Bosons with three-body repulsion on the three-leg ladder at filling 1/2

Each site of the infinite three-leg ladder (A sites on the middle leg, B sites on the outer two) holds any number of bosons, n = b†b. An A site (1/3 of all) has 2 middle bonds and 2 rung bonds, and a B site has 2 outer bonds and 1 rung bond.
H = −Σ_middle K_ij − Σ_outer K_ij − 2 Σ_rung K_ij + Σ u_i, with K_ij = b_i†b_j + h.c. and u = −(1/3)n(n − 1) + n(n − 1)(n − 2).
Bound e, the lowest energy per site at mean density ⟨n⟩ = 1/2.

Bounds and percentage ranges are rounded outwards (lower ends down, upper ends up), and the tail's coefficients down. Gaps and other percentages come from the printed numbers.

Anderson's bound writes H as a sum of overlapping cluster Hamiltonians h, each at least its lowest level. A chemical potential handles the density: replacing u by v = u + 5.07n shifts e by 2.535. Each h conserves N = Σ n, so small N can be diagonalized (levels at or near the minimum are rounded down, to certified floors). For the tail of large N, h is bounded by a sum of one-site floors, since ±K_ij ≤ n_i + n_j.
A middle bond has h = −K₁₂ + (1/6)(v₁ + v₂). On |1, 1⟩, |2, 0⟩ (symmetrized) it is [1.69, −2; −2, 1421/900]. For N = 0…4 the lowest levels are 0, −0.155, −0.366, −0.4074, −0.156. For whole n the floor is (1/6)n³ − (5/9)n² + 0.23388n ≥ 0.6n − 1.6212 on each end, so h ≥ 0.6N − 3.2424, which is at least −0.2424 from N = 5 on.
An outer bond has h = −K₁₂ + ¼(v₁ + v₂). On |1, 1⟩, |2, 0⟩ (symmetrized) it is [2.535, −2; −2, 1421/600]. For N = 0…2 the lowest levels are 0, 0.268, 0.45. For whole n the floor is 0.25n³ − (5/6)n² + 0.85083n ≥ 0 on each end, so h ≥ 0 for all N.
A rung bond, from A to B, has h = −2K₁₂ + (1/3)v₁ + ½v₂. On |0, 2⟩, |1, 1⟩, |2, 0⟩ it is [1421/300, −2√2, 0; −2√2, 4.225, −2√2; 0, −2√2, 1421/450]. For N = 0…4 the lowest levels are 0, 0.068, 0.001, 0.356, 1.387. For whole n the floor is (1/3)n³ − (10/9)n² + (421/900)n ≥ 2n − 5.5967 on A and 0.5n³ − (5/3)n² + 1.7016n ≥ 2n − 3.2635 on B, so h ≥ 2N − 8.8602, which is at least 1.1398 from N = 5 on.
So e ≥ −2.535 + 1/3 × (−0.4074) + 2/3 × 0 + 2/3 × 0 ≥ −2.671.

For the star of bonds around an A site, let h be 0.75u + 3.84n at the centre, plus the mean of 0.24u + n − K over its 2 middle neighbours, plus the mean of 1.8u + 5.68n − 3.96K over its 2 rung neighbours. For N = 0…6 the lowest levels are 0, 0.019, −0.025, −0.03, 0.038, 0.198, 0.474, and none is below 0.905 from there to N = 11. For whole n the floor is 0.75n³ − 2.5n² + 0.63n ≥ 0.6n − 3.94 on the centre, 0.12n³ − 0.4n² + 0.28n ≥ 0.6n − 1.32 on each of 2 tips and 0.9n³ − 3n² + 2.96n ≥ 0.6n − 0.08 on each of 2 tips, so h ≥ 0.6N − 6.74, which is at least 0.46 from N = 12 on.
For the star of bonds around a B site, let h be 0.06u + 1.04n at the centre, plus the mean of 0.04u + n − K over its 2 outer neighbours, plus 0.005u + 0.02n − 0.02K for its rung neighbour. For N = 0…3 the lowest levels are 0, 0.005, 0.005, 0.01, and none is below 0.019 from there to N = 9. For whole n the floor is 0.06n³ − 0.2n² + 0.16n ≥ 0.06n − 0.12 on the centre, 0.02n³ − (1/15)n² + (7/150)n ≥ 0.06n − 2/15 on each of 2 tips and 0.005n³ − (1/60)n² + (7/600)n ≥ 0.06n − 0.16 on one tip, so h ≥ 0.06N − 41/75, which is at least 0.0533 from N = 10 on.
The stars add up to H with u replaced by u + 4.88n, so e ≥ −2.44 + 1/3 × (−0.03) + 2/3 × 0 ≥ −2.450.

Trial states bound e from above. The best Gutzwiller product of one-site states that was found has probabilities P(0), P(1), … ≈ 0.669, 0.271, 0.056, 0.004, <0.001, … with |⟨b⟩| = 0.63 on B, and 0.471, 0.371, 0.139, 0.018, 0.001, <0.001, … with |⟨b⟩| = 0.83 on A. From its unrounded amplitudes, on-site energy −0.01401 and hopping −2.38698 give e ≤ −2.400. Products of clusters of 2 sites, holding 1/4 of the outer bonds and 1/2 of the rung bonds, give −2.403. Matrix-product states of bond dimension 2, 4, 8 and 12 give −2.413, −2.415, −2.415 and −2.415.

In the table, a cluster's bonds first have equal weights within a class, each with its share of its ends. Then each u, n and bond gets its own weight. The chemical potential is optimized for every entry. Sectors up to the listed N (lower for a row's smaller clusters) are certified one by one, on symmetric states, which hold the lowest level by Perron–Frobenius. Gaps from the reweighted bounds to −2.415 are relative to T = 2.39, the size of the hopping energy in the matrix-product state.
clusters | sites | N ≤ | states in the largest sector | e ≥ (equal) | e ≥ (reweighted) | gap | seconds
bonds | 2, 2, 2 | 24 | 25 | −2.671 | −2.487 | 3.0% | 0.3
4-rings | 4 | 10 | 146 | −2.452 | −2.452 | 1.5% | 0.09
stars | 5, 4 | 13 | 756 | −2.536 | −2.447 | 1.3% | 0.8
two 4-rings on one bond | 6, 6 | 15 | 7872 | −2.443 | −2.439 | 1.0% | 3
sections 2 sites long | 6 | 15 | 3936 | −2.445 | −2.445 | 1.3% | 0.4

Once averaged over the lattice's symmetries, a state has the same ⟨n⟩, ⟨u⟩ and ⟨K⟩ throughout each class, and reweighting exploits that. The optimum of the equally weighted two 4-rings on one bond has these uncertified averages (leaving out a cluster whose bonds' best weights are nearly 0, where any missing share lies):
part | averages | its best share of the class's u or K
α: 2 A sites of degree 2 | ⟨n⟩ = 0.74, ⟨u⟩ = −0.052 | 0.47
β: 1 A site of degree 3 | ⟨n⟩ = 0.79, ⟨u⟩ = −0.047 | 0.53
γ: 2 B sites of degree 2 | ⟨n⟩ = 0.38, ⟨u⟩ = −0.024 | 0.48
δ: 1 B site of degree 3 | ⟨n⟩ = 0.35, ⟨u⟩ = −0.021 | 0.52
2 middle bonds α–β | ⟨K⟩ = 1.52 | 1.00
2 rung bonds α–γ | ⟨K⟩ = 1.06 | 0.46
1 rung bond β–δ | ⟨K⟩ = 1.05 | 0.54
2 outer bonds δ–γ | ⟨K⟩ = 0.73 | 1.00
After reweighting, ⟨u⟩ = −0.052 on A sites, ⟨u⟩ = −0.024 on B sites, ⟨K⟩ = 1.45 on middle bonds, ⟨K⟩ = 1.06 on rung bonds and ⟨K⟩ = 0.77 on outer bonds. Leaving the weights of n, of u or of the bonds unoptimized gives −2.442, −2.442 or −2.442. With all weights free, also making equivalent sites agree on every P(n) up to n = 4 adds nothing visible. Thus −2.439 ≤ e ≤ −2.415, and the Gutzwiller bound is too high by 0.62% to 1.7% of T.

With the hopping scaled by s, using reweighted sections 2 sites long:
s | e ≥ | Gutzwiller e ≤ | its largest |⟨b⟩|
1/4 | −0.646 | −0.627 | 0.81
1/2 | −1.243 | −1.212 | 0.82
3/4 | −1.843 | −1.805 | 0.83
5/4 | −3.047 | −2.998 | 0.84
3/2 | −3.650 | −3.597 | 0.84
2 | −4.856 | −4.796 | 0.85
As e is concave in s, the true hopping energy at s = 1 is at least (−4.856 + 2.415)/1 = −2.441 and at most (−2.415 + 0.646)/0.75 < −2.358.